Bounding an observable with 2-RDM conditions: 6 electrons in 6 orbitals of the molecule CN1CN1

The molecule C₂H₆N₂ (SMILES CN1CN1, with its heavy atoms numbered from the left). Bond lengths in Å: C3–N4 1.43; N2–N4 1.45; C3–H9 1.09. We keep 6 electrons in 6 localized RHF/6-31G* orbitals, and freeze the other 26. Filled in the mean field: 1 = σ(N2–N4), 2 = σ(C3–N4), 3 = σ(C3–H9). Empty: 4 = σ*(N2–N4), 5 = σ*(C3–N4), 6 = σ*(C3–H9).

H = Σ h_pq E_pq + ½ Σ (pq|rs)(E_pq E_rs − δ_qr E_ps), where E_pq = a_p†a_q + b_p†b_q, and a and b annihilate up and down electrons. Our bounds are for this finite model, defined by these rounded integrals, with h_pq = h_qp, (pq|rs) = (qp|rs) = (rs|pq) and all others zero. Repulsion integrals under 12 were replaced by their mean field. All energies are in millihartree.
h11 = −3011, h22 = −3191, h33 = −2736, h44 = −2133, h55 = −2303, h66 = −1836, h12 = −330, h13 = 6, h14 = 179, h15 = 51, h23 = −97, h24 = 73, h25 = 21, h26 = −22, h35 = −109, h36 = −271, h45 = −34, h46 = −2, h56 = −57
(11|11) = 713, (11|22) = 482, (11|33) = 278, (11|44) = 667, (11|55) = 466, (11|66) = 284, (22|22) = 719, (22|33) = 390, (22|44) = 482, (22|55) = 647, (22|66) = 396, (33|33) = 709, (33|44) = 273, (33|55) = 427, (33|66) = 647, (44|44) = 679, (44|55) = 469, (44|66) = 279, (55|55) = 641, (55|66) = 433, (66|66) = 643
(12|12) = 26, (14|14) = 185, (15|15) = 17, (23|23) = 14, (24|24) = 20, (25|25) = 164, (26|26) = 14, (35|35) = 25, (36|36) = 157, (45|45) = 19, (56|56) = 24
(11|12) = 31, (11|13) = −16, (11|15) = −39, (11|24) = −21, (11|25) = −82, (11|26) = −12, (11|35) = 18, (11|36) = 47, (11|45) = 16, (22|12) = 36, (22|14) = −99, (22|23) = 18, (22|24) = −31, (22|25) = −47, (22|35) = 37, (22|36) = 88, (22|45) = 22, (22|56) = 12, (33|12) = 21, (33|13) = 12, (33|25) = 97, (33|26) = 23, (44|12) = 22, (44|13) = −14, (44|15) = −33, (44|24) = −17, (44|25) = −97, (44|35) = 18, (44|36) = 44, (44|45) = 13, (55|12) = 32, (55|14) = −91, (55|23) = 12, (55|24) = −25, (55|25) = −17, (55|35) = 24, (55|36) = 104, (55|45) = 20, (66|12) = 23, (66|24) = −12, (66|25) = 97, (66|26) = 17
(12|15) = −13, (12|24) = −20, (12|25) = 12, (12|45) = 16, (14|25) = 69, (14|45) = −20, (15|24) = 14, (15|45) = −14, (23|35) = 17, (23|56) = 14, (24|45) = −16, (25|36) = 37, (26|35) = 13, (26|56) = 16, (35|56) = 20

We want two-sided bounds on A = s1, the probability that σ(N2–N4) is singly occupied, in the lowest singlet. Which conditions matter for it? The variational 2-RDM (two-electron reduced density matrix) lower bound, or bootstrap, is a semidefinite program. Its unknowns are the one- and two-body moments (expectation values), and it minimizes ⟨H⟩ under conditions that the true state meets. The moments that it finds, the minimizer, need not be those of any state. They can be taken real, and averaged over spin rotations. We start with the sum rules ⟨N⟩ = 6, ⟨E_pq N⟩ = 6⟨E_pq⟩ and ⟨S²⟩ = 0, and with ⟨O†O⟩ ≥ 0 for every O that removes two electrons (the P condition), adds two (Q) or moves one (G). To bound A, we minimize ⟨A⟩ or ⟨−A⟩ instead, with the ceiling ⟨H⟩ ≤ −11272.31, which is just above the energy of multireference CISD (up to two electrons moved from 222000 or 022200). We build several such CI states with the help of the exact eigenvector, and pick one with a small error. At each step we try further conditions, going on to larger ones, up to a limit, if none gains much. We shortlist them by their results, and from that list keep the cheapest that narrows the range at least half as much as the best. Tables also give the gain in the energy bound.

For orbital 1, say, α1 = a1†a1, β1 = b1†b1, α1′ = 1 − α1, n1 = E11, m1 = 2 − n1, S1 is its spin, and z1, s1 and d1 project on zero, single and double occupation. A configuration lists the number of electrons in each orbital. We compare with a trial state, here the lowest singlet eigenvector, at −11272.703. Its main configurations, with their weights rounded down, are 222000 96.8%, 022200 1.1%, 202020 0.78%, 220002 0.73%, 112110 0.30%, 211011 0.09%. Numbers are computed in floating point unless they are called proved. Proved bounds are rounded outwards. Unproved energies and gains can be off by 1 in their last digit, as we round them so that they add up. Working uses the printed numbers, an expectation value given without working uses the unrounded moments, and a 0 may be a small number rounded.

The trial state has ⟨A⟩ = 0.00379. Adding λA to H, made Hermitian, would change its energy by λ⟨A⟩ − ½χλ² to second order, with χ = 0.00426 per hartree. So actual states with a small extra energy g can shift ⟨A⟩ by about √(2χg). P, Q and G bound the energy by −11275.658, which is g = 3.348 below the ceiling, and that suggests a range of ±0.00534. Diagonalizing H + λA for all λ shows that actual singlet states within that g shift it by −0.00344 and +0.00738 at most.

Step 1. The range is 0.00000 to 0.01245, a width of 0.01245. We always look at the end that is further from the trial state's value. Here that is the upper end, the minimizer of ⟨−A⟩. We show a few of the moments, rounded, in units of 10⁻⁴. We mostly pick ones that differ a lot from the trial state's, or that A or a test below depends on.
moment | meaning | trial state | minimizer
d4 | σ*(N2–N4) doubly occupied | 118 | 147
m1 | holes in σ(N2–N4) | 266 | 363
s1 | σ(N2–N4) singly occupied | 38 | 124
m2m3 | holes in σ(C3–N4) times holes in σ(C3–H9) | 13 | 105
S1·S2 | spin correlation of σ(N2–N4) and σ(C3–N4) | −18 | −67
E51 | an electron from σ(N2–N4) to σ*(C3–N4) | −76 | −190
E41E52 | electrons from σ(N2–N4) to σ*(N2–N4) and from σ(C3–N4) to σ*(C3–N4) | −1002 | −1485
Against the trial state, the minimizer changes the terms of H that move no electrons by +15.79. Among the others, it saves most on moving two electrons from σ(N2–N4) and σ(C3–N4) to σ*(N2–N4) and σ*(C3–N4) (−7.39), then an electron from σ(N2–N4) to σ(C3–N4) (−2.38).
With K = n4 + n5 + n6 electrons excited, ⟨K(K − 1)⟩/⟨K⟩ would be 1 for double excitations alone. It is 1.04 in the trial state and 1.65 in the minimizer, whose excitations come in larger bunches.

In the first two steps we search separately for broken equations ⟨[H, E_pq]⟩ = 0, and may reserve a numbered test for one of them, even if other kinds of test promise more. To find the other numbered tests, we scan thousands of simple inequalities at the minimizer, and pick a few that it breaks, favouring short ones with a large estimated gain.

(1) An eigenstate's energy doesn't change to first order when σ(N2–N4) is rotated into σ*(C3–N4), so ⟨[H, E51]⟩ = 0. We write out the commutator's largest terms, with the moments as plain numbers, and add the others last.
⟨[H, E51]⟩ = ⟨960 E51 − 20 E41² + 78 E51E52 − 12 E52² + 189 E52 − 46 n4 − 97 E21n4 + …⟩ = 960(−0.019) − 20(−0.215) + 78(0.0346) − 12(−0.1855) + 189(0.0096) − 46(0.0348) − 97(0.0147) + (−0.29) ≈ −10.52, which is impossible.

(2) An odd number of electrons in σ(C3–N4), σ(C3–H9) and σ*(C3–H9) leaves a net spin. With Y = m2 − m3 + n6 − 1 and T = S2 − S3 − S6, Y + 2Tz is odd, so its square is at least 1, and averaging over rotations gives 3Y² + 4T² ≥ 3.
⟨Y²⟩ = ⟨1 − m2 + 3 m3 − n6 + 2 z2 + 2 z3 + 2 d6 − 2 m2m3 + 2 m2n6 − 2 m3n6⟩ = 10000 − 283 + 3(177) − 181 + 2(97) + 2(87) + 2(82) − 2(105) + 2(79) − 2(345) = 9857
⟨T²⟩ = ⟨¾ s2 + ¾ s3 + ¾ s6 − 2 S2·S3 − 2 S2·S6 + 2 S3·S6⟩ = ¾(90) + ¾(2) + ¾(17) − 2(−1) − 2(10) + 2(−3) ≈ 58
⟨3Y² + 4T² − 3⟩ = 3(9857) + 4(58) − 30000 = −197, which is impossible. The trial state gives 87.

(3) W = S4·S5 − 3 S2·S4 vanishes unless σ*(N2–N4) has an unpaired electron. If only orbital 5 has one too, W ≥ −¾, and if only 2 has, W ≥ −¾. If both have, W is −½ in the quartet and ½ ± ½√13 in the doublets. So, rounding down, W ≥ −(11/8) s4.
⟨(11/8) s4 + S4·S5 − 3 S2·S4⟩ = (11/8)(54) + (−41) − 3(26) ≈ −45, which is impossible. The trial state gives 8.4.

Erdahl's T1 condition is ⟨O†O + OO†⟩ ≥ 0 for any sum O of products of three annihilators. The three-body terms cancel. T2 is like T1, but for products of a creator followed by two annihilators. Three sets in braces give the orbitals for each of O's three factors. Doublet or quartet limits O to that spin. We can ask that a few orbitals have a positive reduced density matrix, with only the electron numbers and spins that the other orbitals can complete. Its higher moments are new unknowns, shared with any other condition on those orbitals. The Brillouin conditions are ⟨[H, E_pq]⟩ = 0, which holds in any eigenstate.
A condition's cost is its number of Lagrange multipliers: one for an equation or inequality, and r(r + 1)/2 for each spin block with r rows, which makes 2034 for P, Q and G.
To search for good orbitals for a type of condition, we estimate the gains of many choices for the end that we look at, solve with up to three of the most promising, and list the best for that end. Other candidates may just take the orbitals of a numbered test. In all we solve with 14 conditions, and list 8.
condition | cost | energy gain | least ⟨A⟩ | greatest ⟨A⟩ | width
(1) alone | 1 | 0.000 | 0.00000 | 0.01240 | 0.01240
Brillouin conditions | 15 | 0.000 | 0.00001 | 0.01240 | 0.01239
(2) for every choice of orbitals | 60 | 0.034 | 0.00000 | 0.01215 | 0.01215
density matrix of {2,4,5} | 105 | 0.218 | 0.00000 | 0.01174 | 0.01174
density matrix of {2,3,6} | 105 | 0.620 | 0.00000 | 0.01073 | 0.01073
T1 on {2,4}{1,2,5}{1,4,5} | 181 | 1.009 | 0.00036 | 0.01045 | 0.01009
quartet T1 | 210 | 0.284 | 0.00000 | 0.01137 | 0.01137
T2 on {1,4,5}†{1,2}{4,5} | 378 | 0.697 | 0.00051 | 0.01143 | 0.01092
The Brillouin conditions close 0% of the energy gap, and under 1% of the range. We keep the density matrix of {2,3,6}.

Step 2. We look at the upper end, the minimizer of ⟨−A⟩.
moment | meaning | trial state | minimizer
d4 | σ*(N2–N4) doubly occupied | 118 | 142
s1 | σ(N2–N4) singly occupied | 38 | 107
m2n4 | holes in σ(C3–N4) times electrons in σ*(N2–N4) | 52 | 185
S3·S5 | spin correlation of σ(C3–H9) and σ*(C3–N4) | 2 | 8
E41E52 | electrons from σ(N2–N4) to σ*(N2–N4) and from σ(C3–N4) to σ*(C3–N4) | −1002 | −1447
⟨K(K − 1)⟩/⟨K⟩ is 1.52, against 1.04 in the trial state.

(4) The spin of σ*(N2–N4) can't pair fully with σ(N2–N4) and σ*(C3–N4) at once. They have spin j ≤ 1, and its product with a spin ½ is at least −(j + 1)/2. So S4·(S1 + S5) ≥ −s4.
⟨s4 + S1·S4 + S4·S5⟩ = 58 + (−31) + (−38) = −11, which is impossible. The trial state gives 0.8.

(5) The spin of σ*(C3–N4) can couple to σ(C3–H9) only while that holds one electron, and S3·S5 is −¾ in a singlet and ¼ in a triplet. So S3·S5 ≤ ¼ s3.
⟨¼ s3 − S3·S5⟩ = ¼(8) − 8 = −6, which is impossible. The trial state gives 0.3.

T2′ extends T2 by letting each of its two squares add its own single annihilators, on any of the same orbitals, to O. Braces limit O to some orbitals. The stability condition is ⟨[O†, [H, O]]⟩ ≥ 0 for every combination O of the E_pq, which keeps N and S and so can't lower the energy.
We solve with 18 conditions, and list 10.
condition | cost | energy gain | least ⟨A⟩ | greatest ⟨A⟩ | width
(5) alone | 1 | 0.020 | 0.00000 | 0.01066 | 0.01066
Brillouin conditions | 15 | 0.004 | 0.00001 | 0.01068 | 0.01067
density matrix of {3,5} | 15 | 0.023 | 0.00000 | 0.01066 | 0.01066
quartet T1 on {1,2,4,5,6} | 55 | 0.260 | 0.00000 | 0.01032 | 0.01032
(4) for every choice of orbitals | 60 | 0.023 | 0.00000 | 0.01063 | 0.01063
density matrix of {1,4,5} | 105 | 0.332 | 0.00000 | 0.01004 | 0.01004
density matrix of {1,2,4} | 105 | 0.659 | 0.00001 | 0.00962 | 0.00961
quartet T2 on {1,2,4,5} | 300 | 1.060 | 0.00106 | 0.00908 | 0.00802
T2′ on {1,2,4,5}†{4}{1,2,5} | 606 | 0.744 | 0.00024 | 0.00952 | 0.00928
stability condition | 666 | 0.000 | 0.00000 | 0.01073 | 0.01073
We keep quartet T2 on {1,2,4,5}.

Step 3. We look at the upper end, the minimizer of ⟨−A⟩.
moment | meaning | trial state | minimizer
s1 | σ(N2–N4) singly occupied | 38 | 91
z3 | σ(C3–H9) empty | 76 | 84
m2m3 | holes in σ(C3–N4) times holes in σ(C3–H9) | 13 | 47
S1·S2 | spin correlation of σ(N2–N4) and σ(C3–N4) | −18 | −43
E41E52 | electrons from σ(N2–N4) to σ*(N2–N4) and from σ(C3–N4) to σ*(C3–N4) | −1002 | −1432
⟨K(K − 1)⟩/⟨K⟩ is 1.31, against 1.04 in the trial state.

(6) This tests the amplitude for moving an electron from σ(C3–N4) to σ*(C3–H9) with the T2′ operators u = E26a3, v = E56a6 and w = m1a3, writing (u,v) for ⟨u†v + vu†⟩.
(u,u) = ⟨m3 − ½ m2m3 + ½ m2n6 − ½ m3n6 − 2 S2·S6⟩ = 178 − ½(47) + ½(46) − ½(338) − 2(2) = 4.5
(v,v) = ⟨½ n5 + d6 − ½ n5n6⟩ = ½(273) + 83 − ½(58) = 190.5
(w,w) = ⟨m1 + 2 z1⟩ = 327 + 2(118) = 563
(u,v) = ⟨−½ E23E65 − ½ E63E25⟩ = −½(−136) − ½(84) = 26
(u,w) = ⟨E62m1⟩ = −77
(v,w) = 0
For O = 10u − v + w, (O,O) = 100(4.5) + 190.5 + 563 − 20(26) + 20(−77) − 2(0) = −856.5, which is impossible. The trial state gives 790.

(7) W = 2 S2·S3 − 3 S3·S5 vanishes unless σ(C3–H9) has an unpaired electron. If only orbital 2 has one too, W ≥ −3/2, and if only 5 has, W ≥ −¾. If both have, W is −¼ in the quartet and ¼ ± ½√19 in the doublets. So, rounding down, W ≥ −2 s3.
⟨2 s3 + 2 S2·S3 − 3 S3·S5⟩ = 2(10) + 2(−5) − 3(6) = −8, which is impossible. The trial state gives 1.9.

A triangle inequality says that the probabilities of an occupation pattern on three spin orbitals and of its opposite have a nonnegative sum.
We solve with 17 conditions, and list 10. From a long list like this one we also drop some at random, but never the best of all for that end.
condition | cost | energy gain | least ⟨A⟩ | greatest ⟨A⟩ | width
(7) alone | 1 | 0.005 | 0.00106 | 0.00906 | 0.00800
(6) alone | 1 | 0.037 | 0.00108 | 0.00902 | 0.00794
Brillouin conditions | 15 | 0.009 | 0.00109 | 0.00899 | 0.00790
T1 on {2,3}{3,6}{3,5,6} | 101 | 0.304 | 0.00124 | 0.00847 | 0.00723
(7) for every choice of orbitals | 120 | 0.005 | 0.00106 | 0.00906 | 0.00800
all triangle inequalities | 440 | 0.000 | 0.00107 | 0.00908 | 0.00801
T1 on {1,2,3,5,6} | 875 | 0.542 | 0.00144 | 0.00795 | 0.00651
doublet T2 on {3,5,6}†{2,3,6}{3,5,6} | 903 | 0.303 | 0.00125 | 0.00848 | 0.00723
T2′ on {3,5,6}†{3,6}{2,3,5} | 981 | 0.327 | 0.00127 | 0.00844 | 0.00717
quartet T2 on {1,2,3,5,6} | 1275 | 0.570 | 0.00149 | 0.00797 | 0.00648
We keep T1 on {2,3}{3,6}{3,5,6}.

Step 4. We look at the upper end, the minimizer of ⟨−A⟩. The unit is now 10⁻⁵.
moment | meaning | trial state | minimizer
s1 | σ(N2–N4) singly occupied | 379 | 847
m1n4 | holes in σ(N2–N4) times electrons in σ*(N2–N4) | 4925 | 5514
S1·S2 | spin correlation of σ(N2–N4) and σ(C3–N4) | −180 | −405
S4·S5 | spin correlation of σ*(N2–N4) and σ*(C3–N4) | −142 | −336
E41E52 | electrons from σ(N2–N4) to σ*(N2–N4) and from σ(C3–N4) to σ*(C3–N4) | −10018 | −14018
⟨K(K − 1)⟩/⟨K⟩ is 1.27, against 1.04 in the trial state.

(8) This tests the amplitude for moving two electrons from σ(N2–N4) and σ*(N2–N4) to σ(C3–N4) and σ*(C3–N4) with the T1 operators u = a1b1a4, v = b1a2a5 and w = b1a5a6.
(u,u) = ⟨α1β1α4 + α1′β1′α4′⟩ = ⟨½ n4 + z1 − ½ m1n4⟩ = 39
(v,v) = ⟨β1α2α5 + β1′α2′α5′⟩ = ⟨½ n5 + ¼ m1m2 − ¼ m1n5 − ¼ m2n5 − ⅓ S1·S2 − ⅓ S1·S5 + ⅓ S2·S5⟩ = 183
(w,w) = ⟨β1α5α6 + β1′α5′α6′⟩ = ⟨½ m1 − ¼ m1n5 − ¼ m1n6 + ¼ n5n6 − ⅓ S1·S5 − ⅓ S1·S6 + ⅓ S5·S6⟩ = 1223
(u,v) = ⟨−a2†a5†a4a1⟩ = ⟨−⅙ E21E54 + ⅙ E51E24⟩ = 92
(u,w) = ⟨−a5†a6†a4a1⟩ = ⟨−⅙ E51E64 + ⅙ E61E54⟩ = −14
(v,w) = ⟨a6†a2β1′ − a6†a2α5⟩ = ⟨⅓ E62m1 − ⅙ E62n5 − ⅙ E61E12 + ⅙ E52E65⟩ = −182
For O = 17u − 9v − w, (O,O) = 289(39) + 81(183) + 1223 − 306(92) − 34(−14) + 18(−182) = −3635, which is impossible. The trial state gives 3421.

We solve with 26 conditions, and list 10.
condition | cost | energy gain | least ⟨A⟩ | greatest ⟨A⟩ | width
(8) with any coefficients | 6 | 0.007 | 0.00124 | 0.00845 | 0.00721
Brillouin conditions | 15 | 0.012 | 0.00127 | 0.00837 | 0.00710
T1 on {1}{4,5}{1,2,6} | 65 | 0.021 | 0.00127 | 0.00842 | 0.00715
T2′ on {3,5,6} | 606 | 0.028 | 0.00126 | 0.00840 | 0.00714
density matrix of {2,3,5,6} | 860 | 0.359 | 0.00149 | 0.00754 | 0.00605
doublet T2 on {2,3,5,6}†{3,6}{2,3,5,6} | 1176 | 0.094 | 0.00135 | 0.00825 | 0.00690
all of T1 | 2695 | 0.486 | 0.00167 | 0.00734 | 0.00567
T2′ on {1,2,4,5} | 2928 | 0.236 | 0.00147 | 0.00803 | 0.00656
T2′ on {1,2,3,4,5,6}†{2,5,6}{3,4,5} | 7731 | 0.488 | 0.00163 | 0.00723 | 0.00560
doublet T2 on {1,3,4,5,6}†{2,4,5}{1,2,3,4,5,6} | 9180 | 0.498 | 0.00169 | 0.00746 | 0.00577
We keep the density matrix of {2,3,5,6}.

Step 5. We look at the upper end, the minimizer of ⟨−A⟩. The unit is now 10⁻⁴.
moment | meaning | trial state | minimizer
s1 | σ(N2–N4) singly occupied | 38 | 75
S1·S2 | spin correlation of σ(N2–N4) and σ(C3–N4) | −18 | −37
S4·S5 | spin correlation of σ*(N2–N4) and σ*(C3–N4) | −14 | −31
E21 | an electron from σ(N2–N4) to σ(C3–N4) | 67 | 104
E41E52 | electrons from σ(N2–N4) to σ*(N2–N4) and from σ(C3–N4) to σ*(C3–N4) | −1002 | −1360
⟨K(K − 1)⟩/⟨K⟩ is 1.21, against 1.04 in the trial state.

Three-positivity is ⟨O†O⟩ ≥ 0 for every O with terms of degree one and three, with the three-body moments as new unknowns.
We solve with 23 conditions, and list 10.
condition | cost | energy gain | least ⟨A⟩ | greatest ⟨A⟩ | width
Brillouin conditions | 15 | 0.002 | 0.00152 | 0.00749 | 0.00597
T2 on {1,2,4} | 423 | 0.056 | 0.00158 | 0.00753 | 0.00595
all triangle inequalities | 440 | 0.000 | 0.00149 | 0.00754 | 0.00605
quartet T2 on {1,2,3,4,5,6}†{1,4,5}{2,4,5} | 666 | 0.070 | 0.00160 | 0.00742 | 0.00582
density matrix of {1,2,4,6} | 860 | 0.240 | 0.00176 | 0.00703 | 0.00527
three-positivity on {1,2,4} | 1094 | 0.103 | 0.00162 | 0.00737 | 0.00575
all of T1 | 2695 | 0.203 | 0.00172 | 0.00708 | 0.00536
quartet T2 on {1,2,3,4,5}†{1,3,4,5,6}{2,3,4,5,6} | 2850 | 0.190 | 0.00172 | 0.00715 | 0.00543
T2′ on {1,2,4,5,6}†{1,2,4}{4,5,6} | 5380 | 0.255 | 0.00176 | 0.00707 | 0.00531
T2′ on {1,2,3,4,5,6}†{1,2,5}{1,2,4,5,6} | 11076 | 0.448 | 0.00197 | 0.00643 | 0.00446
We keep T2′ on {1,2,3,4,5,6}†{1,2,5}{1,2,4,5,6}.

For comparison, we add whole conditions to P, Q and G in place of ours.
condition | cost | energy gap | width | width with the Brillouin conditions too
all of T1 | 2695 | 0.514 | 0.00584 | 0.00577
all of T2′ | 30201 | 0.036 | 0.00390 | 0.00385

For the conditions that we kept, the Lagrange multipliers write A and −A as constants plus terms with nonnegative expectation values (sum-of-squares certificates, too long to print). Rounding them and the trial state, checking in exact arithmetic and rounding the result outwards proves 0.00196 ≤ ⟨A⟩ ≤ 0.00644.